Bound states of a tree with three attractive vertices and four leads

The wires are AB, BC, BE, CD, DF of length 1. Half-infinite leads start at A, C (two of them) and F. A continuous ψ has the energy ∫ψ′² + Σαψ(vertex)², with α = −1 at A, C and D; α = 0 at E; α = 2 at B and F. Count the levels λ = −κ² below the continuum, and bound them.

Bounds on λ and κ are rounded outwards (lower ones down, upper ones up), and for the supersolution κ coth κℓ is rounded down and κ/sinh κℓ up. Percentages and factors come from the printed bounds, and are rounded up.

For given vertex values, named after the vertices, the least energy is approached with ψ linear on the wires and nearly constant on the leads:

5B² + C² + D² + E² + 3F² − 2AB − 2BC − 2BE − 2CD − 2DF
= (E − B)² + 3(F − D/3)² + (2/3)(D − 3C/2)² − (1/2)(C + 2B)² + 6(B − A/6)² − (1/6)A².

With two negative squares, there are exactly two negative levels.

Cutting every wire at its midpoint lowers all levels, and forcing ψ = 0 at a vertex's neighbours raises the lowest. Either way, each attractive vertex is left at the centre of a star, whose κ solves one equation.

vertex | cut star | pinned star
A | κ[1 + tanh(κ/2)] = 1, κ ≤ 0.739 | unbound: Σ1/ℓ = 1 ≥ 1
C | κ[2 + 2 tanh(κ/2)] = 1, κ ≤ 0.416 | unbound: Σ1/ℓ = 2 ≥ 1
D | κ[2 tanh(κ/2)] = 1, κ ≤ 1.044 | unbound: Σ1/ℓ = 2 ≥ 1

So λ₁ ≥ −1.09. No pinned star binds, though the network does.

For given vertex values, the least energy plus κ²∫ψ² is a quadratic form. Its matrix Q has the diagonal α + κ×(leads) + Σκ coth κℓ and the off-diagonals −κ/sinh κℓ. At κ = 0.35, (κ coth κℓ, κ/sinh κℓ) is (1.040, 0.980) for ℓ = 1. Rounded down and applied to (116, 46, 80, 99, 44, 29), Q gives

A: 0.390×116 − 0.980×46 = 0.16
B: 5.120×46 − 0.980×(116 + 80 + 44) = 0.32
C: 1.780×80 − 0.980×(46 + 99) = 0.3
D: 1.080×99 − 0.980×(80 + 29) = 0.1
E: 1.040×44 − 0.980×46 = 0.68
F: 3.390×29 − 0.980×99 = 1.29

Such a positive vector with no negative row (a supersolution) makes Q positive semidefinite, so λ₁ ≥ −0.1225. In general Q has one negative pivot for each level below −κ². Take the pivots from A to F.

At κ = 0.347 they are 0.387, 2.64, 1.41, 0.398, 0.419, 0.040, and at 0.346 the negative one is F's −0.014, so −0.12041 ≤ λ₁ ≤ −0.11971.
At κ = 0.112 they are 0.116, −3.56, 1.51, 0.350, 1.13, 0.025, and at 0.111 the negative ones are B's −3.6 and F's −0.0058, so −0.01255 ≤ λ₂ ≤ −0.01232.

Against those upper bounds, κ² of the deepest cut stars overstates the binding energies by at most a factor of 9.2 and a factor of 45, and the supersolution, with κ set just above the numerical ground state's, overstates the first by at most 2.4%.

With R the inverse of the zero-energy form's matrix, changing one α by −1/Rᵥᵥ makes that form singular, and a level passes through zero.

vertex | α | Rᵥᵥ | the count becomes
A | −1 | −6 | 1 for α ≥ −5/6 ≈ −0.833
B | 2 | 0 | 2 for every α
C | −1 | −2 | 1 for α ≥ −1/2
D | −1 | −3 | 1 for α ≥ −2/3
E | 0 | 1 | 3 for α < −1
F | 2 | 0 | 2 for every α